Two-electron density-matrix bounds for triplet dicyanocarbene (C₃N₂) with C–C at 1.6 Å, (10e, 10o)

The model geometry, chosen for the triplet, is linear, with these bond lengths in Å: C1–N1, C3–N2 1.17; C1–C2, C2–C3 1.31. From there C1–C2 and C2–C3 are set to 1.6 Å, the pieces moving rigidly. H is the Coulomb Hamiltonian of 10 electrons in the 10 natural orbitals of a ³B₁g CASSCF/cc-pVDZ solution, with 11 inner orbitals (5 ag, 4 b₁u, 1 b₂u, 1 b₃u) kept full. This finite model is defined by its integrals in double precision, and its lower bounds say nothing about the continuum.

Orbitals (D2h labels; main atomic weights):
1 (b₂g), 2 (b₃g): π(C–N); N 2p 51%, C1/C3 2p 49%
3 (b₁u): σ(C–C); C2 2p 47%, C1/C3 2p 30%
4 (ag): σ(C–C); C2 2s 53%, C1/C3 2p 30%
5 (b₂u), 6 (b₃u): C2 2pπ
7 (ag): σ*(C–C); C2 2s 45%, C1/C3 2s 30%
8 (b₁u): σ*(C–C); C2 2p 51%, C1/C3 2s 30%
9 (b₂u), 10 (b₃u): π*(C–N, C–C); C1/C3 2p 51%, N 2p 38%

The determinant Φ with occupations |2222110000⟩ and unpaired spins up lies at −222.3068 hartree. E is H's lowest triplet eigenvalue, in millihartree (mEh) from there, and −E will be called the correlation energy. How closely does each positivity condition bound E, and what does it forbid?

Energy bounds are rounded outwards (lower ones down, upper ones up). The gaps and percentages that follow come from the printed numbers, and are rounded down where marked ≥.

⟨H⟩ is linear in the one- and two-electron density matrices (the moments), so its minimum under conditions that every state obeys is a lower bound, here certified in interval arithmetic. The minimizing moments are called the optimum. With annihilators a, occupations n = a†a and their total N, ⟨B†B⟩ ≥ 0 for any linear combination B of monomials aa (D), a†a† (Q) or a†a (G). For aaa (T1) or a†aa (T2), the three-electron terms cancel in ⟨B†B + BB†⟩ ≥ 0. With S_z = S = 1, the sum rules are ⟨X(N↑ − 6)⟩ = ⟨X(N↓ − 4)⟩ = ⟨XS₊⟩ = 0 for X = 1 or a†a. They fix 15 ↑↑, 24 ↑↓ and 6 ↓↓ electron pairs, and 6, 24 and 15 hole pairs. The 1,048 distinct moments fill blocks of these sizes.
operators | Ag | B₁g | B₂g | B₃g | Au | B₁u | B₂u | B₃u
D, Q, ΔS_z = 0 | 18 | 10 | 12 | 12 | 8 | 16 | 12 | 12
D, Q, ΔS_z = ±1 | 4 | 5 | 6 | 6 | 4 | 8 | 6 | 6
G, ΔS_z = 0 | 36 | 20 | 24 | 24 | 16 | 32 | 24 | 24
G, ΔS_z = ±1 | 18 | 10 | 12 | 12 | 8 | 16 | 12 | 12
T1, ΔS_z = ±1/2 | 60 | 54 | 57 | 57 | 54 | 60 | 54 | 54
T1, ΔS_z = ±3/2 | 14 | 18 | 16 | 16 | 18 | 14 | 12 | 12
T2, ΔS_z = ±1/2 | 200 | 162 | 181 | 181 | 162 | 200 | 182 | 182
T2, ΔS_z = ±3/2 | 60 | 54 | 57 | 57 | 54 | 60 | 54 | 54

H couples Φ by V = 109 mEh to a function with occupations |2221111000⟩ that lies Δ = 784 above it, so those two alone reach about Δ/2 − √(V² + Δ²/4) = −15. Full CI (3,748 ³B₁g functions) gives a state Ψ with the leading weights |2222110000⟩ 0.930, |2221111000⟩ 0.021, |2211111100⟩ 0.0086, |2202112000⟩ 0.0059, |2220112000⟩ 0.0040, |1122110011⟩ 0.0039 and occupations 1.986, 1.986, 1.964, 1.955, 0.998, 0.998, 0.058, 0.023, 0.016, 0.016. Ψ proves E ≤ −86.954 and is numerically exact, so a lower bound's gap to that is its own slack. Among cheaper upper bounds, CISD (125 functions) gives −83.3, CISDT (671 functions) gives −84.96 and CISDTQ (1,865 functions) gives −86.903, with excitations counted by orbital occupations.

In the ladder, Pauli caps each spin orbital at one electron. An eigenvalue is the least value of a condition's mean square over B with coefficients of norm 1, and the last column has those below −10⁻⁵ of the next two conditions, at each optimum.
conditions | E ≥ | gap | gap over −E | seconds | eigenvalues
D | −7058 | 6971.046 | 8017% | 0.7 | Q −4.0, G −21
D+Pauli | −4347 | 4260.046 | 4899% | 0.5 | Q −1.0, G −6.4
DQ | −1277 | 1190.046 | 1369% | 0.6 | G −2.8, T1 −0.48
DG | −106.92 | 19.966 | 23% | 0.7 | Q −0.018, T1 −0.017
DQG | −103.10 | 16.146 | 19% | 0.9 | T1 −0.0085, T2 −0.015
DQG+T1 | −93.48 | 6.526 | 7.5% | 1.9 | T2 −0.0043
DQG+T2 | −87.385 | 0.431 | 0.50% | 17 | T1 −0.00002
DQG+T1+T2 | −87.384 | 0.430 | 0.49% | 19 | –

D alone lets orbital 3 [σ(C–C)] hold 4.78 electrons, and Pauli closes 39% of the D gap.

The D+Pauli optimum violates Q, for example on orbitals 1, 2 [π(C–N)]. For B = a†₁↑a†₂↑, B†B = (1−n₁↑)(1−n₂↑) = 1 − n₁↑ − n₂↑ + n₁↑n₂↑ has the mean 0.001 in Ψ, but −1.000 in that optimum. In all, Q closes 72% of the D+Pauli gap. Imposing this inequality alone gives E ≥ −4174, or 5.6% of the gain from Q. All of Q on these 2 orbitals gives E ≥ −3845, or 16% of that gain.

The DQ optimum violates G, for example on orbitals 2 [π(C–N)], 3 [σ(C–C)] and 8 [σ*(C–C)]. Take B₁ = a†₃↑a₂↓ and B₂ = a†₈↑a₂↓.
rounded mean of | Ψ | DQ
B₁†B₁ = n₂↓(1−n₃↑) = n₂↓ − n₂↓n₃↑ | 0.017 | −0.009
B₂†B₂ = n₂↓(1−n₈↑) = n₂↓ − n₂↓n₈↑ | 0.981 | −0.163
B₁†B₂ = −n₂↓a†₈↑a₃↑ | 0.032 | 0.478
The last column's −0.163 for B₂ is already impossible, and the cross term makes it worse. For B = B₁ − B₂, ⟨B†B⟩ = −0.009 − 0.163 − 2×0.478 = −1.128, against 0.934 in Ψ. In all, G closes 99% of the DQ gap. Imposing this 2×2 block alone gives E ≥ −1275, or 0.2% of the gain from G. All of G on these 3 orbitals gives E ≥ −1184, or 7.9% of that gain.

The DG optimum violates Q, for example on orbitals 1, 2 [π(C–N)] and 5, 6 [C2 2pπ]. Take B₁ = a†₅↓a†₆↓ and B₂ = a†₁↓a†₂↓.
rounded mean of | Ψ | DG
B₁†B₁ = (1−n₅↓)(1−n₆↓) = 1 − n₅↓ − n₆↓ + n₅↓n₆↓ | 0.983 | 0.979
B₂†B₂ = (1−n₁↓)(1−n₂↓) = 1 − n₁↓ − n₂↓ + n₁↓n₂↓ | 0.002 | 0.002
B₁†B₂ = a₆↓a₅↓a†₁↓a†₂↓ = a†₁↓a†₂↓a₆↓a₅↓ | −0.019 | −0.076
In the last column the cross term's size exceeds the Cauchy–Schwarz limit √(0.979×0.002) = 0.044. For B = B₁ + 9B₂, ⟨B†B⟩ = 0.979 + 81×0.002 − 18×0.076 = −0.227, against 0.803 in Ψ. In all, Q closes 19% of the DG gap. Imposing this 2×2 block alone gives E ≥ −106.86, or 1.6% of the gain from Q. All of Q on these 4 orbitals gives E ≥ −106.81, or 2.9% of that gain.

The DQG optimum violates T1, for example on orbitals 3 [σ(C–C)] and 7, 8 [σ*(C–C)]. For B = a₈↑a₇↑a₃↑ (braces are anticommutators), {B†, B} = n₃↑n₇↑n₈↑ + (1−n₃↑)(1−n₇↑)(1−n₈↑) = 1 − n₃↑ − n₇↑ − n₈↑ + n₃↑n₇↑ + n₃↑n₈↑ + n₇↑n₈↑ has the rounded mean 0.000 in Ψ, but −0.004 in that optimum. In all, T1 closes 60% of the DQG gap. Imposing this inequality alone gives E ≥ −102.86, or 2.5% of the gain from T1. All of T1 on these 3 orbitals gives E ≥ −102.77, or 3.4% of that gain.

The DQG optimum violates T2, for example on orbitals 5, 6 [C2 2pπ] and 9, 10 [π*(C–N, C–C)]. Take B₁ = a†₅↑a₁₀↑a₆↓ and B₂ = a†₉↑a₆↓a₆↑.
rounded mean of | Ψ | DQG
{B₁†, B₁} = (1−n₅↑)n₆↓n₁₀↑ + n₅↑(1−n₆↓)(1−n₁₀↑) = n₅↑ − n₅↑n₆↓ − n₅↑n₁₀↑ + n₆↓n₁₀↑ | 0.9731 | 0.9770
{B₂†, B₂} = n₆↑n₆↓(1−n₉↑) + (1−n₆↑)(1−n₆↓)n₉↑ | 0.0026 | 0.0004
{B₁†, B₂} = [n₆↓ + (1−n₆↓)]a†₉↑a†₁₀↑a₆↑a₅↑ = a†₉↑a†₁₀↑a₆↑a₅↑ | −0.0266 | −0.0627
In the last column the cross term's size exceeds the Cauchy–Schwarz limit √(0.9770×0.0004) = 0.0198. For B = B₁ + 10B₂, ⟨B†B + BB†⟩ = 0.9770 + 100×0.0004 − 20×0.0627 = −0.2370, against 0.7011 in Ψ. In all, T2 closes 97% of the DQG gap. Imposing this 2×2 block alone gives E ≥ −103.07, or 0.2% of the gain from T2. All of T2 on these 4 orbitals gives E ≥ −102.60, or 3.2% of that gain.

The DQG+T1 optimum violates T2, for example on orbitals 2 [π(C–N)], 5, 6 [C2 2pπ] and 9, 10 [π*(C–N, C–C)]. Take B₁ = a†₁₀↑a₅↑a₂↑ and B₂ = a†₆↑a₉↑a₂↑.
rounded mean of | Ψ | DQG+T1
{B₁†, B₁} = n₂↑n₅↑(1−n₁₀↑) + (1−n₂↑)(1−n₅↑)n₁₀↑ = n₁₀↑ + n₂↑n₅↑ − n₂↑n₁₀↑ − n₅↑n₁₀↑ | 0.97525 | 0.97473
{B₂†, B₂} = n₂↑(1−n₆↑)n₉↑ + (1−n₂↑)n₆↑(1−n₉↑) | 0.00130 | 0.00150
{B₁†, B₂} = −[n₂↑ + (1−n₂↑)]a†₅↑a†₆↑a₁₀↑a₉↑ = −a†₅↑a†₆↑a₁₀↑a₉↑ | 0.02657 | 0.04184
In the last column the cross term's size exceeds the Cauchy–Schwarz limit √(0.97473×0.00150) = 0.03824. For B = B₁ − 19B₂, ⟨B†B + BB†⟩ = 0.97473 + 361×0.00150 − 38×0.04184 = −0.07369, against 0.43489 in Ψ. In all, T2 closes 93% of the DQG+T1 gap. Imposing this 2×2 block alone gains next to nothing. All of T2 on these 5 orbitals gives E ≥ −93.43, or 0.8% of the gain from T2.

The optima's moments, here and above, are uncertified. In this selection, n with no arrow counts both spins, and S is an orbital's spin.
rounded mean of | Ψ | DQG+T1+T2 | DQG+T1 | DQG | DQ
n₁, n₂ | 1.986 | 1.986 | 1.980 | 1.977 | 1.117
n₃ | 1.964 | 1.964 | 1.960 | 1.957 | 1.146
n₄ | 1.955 | 1.954 | 1.954 | 1.951 | 1.158
n₅, n₆ | 0.998 | 0.998 | 1.000 | 0.998 | 1.050
n₇ | 0.058 | 0.059 | 0.067 | 0.074 | 0.887
n₈ | 0.023 | 0.023 | 0.025 | 0.028 | 0.823
n₉, n₁₀ | 0.016 | 0.016 | 0.018 | 0.020 | 0.826
a†₇↑a†₇↓a₃↓a₃↑ | −0.075 | −0.075 | −0.079 | −0.087 | −0.461
a†₇↑a†₇↓a₄↓a₄↑ | −0.063 | −0.063 | −0.060 | −0.057 | 0.223
a†₈↑a†₈↓a₃↓a₃↑ | −0.052 | −0.052 | −0.055 | −0.065 | 0.223
S₅·S₆ | 0.247 | 0.247 | 0.246 | 0.247 | 0.068
S₇·S₈ | −0.006 | −0.006 | −0.005 | −0.005 | 0.238

So −87.384 ≤ E ≤ −86.954. CISD provably holds at least 83.3/103.10 ≥ 80.7% of the correlation energy by DQG, and 83.3/87.384 ≥ 95.3% by DQG+T1+T2.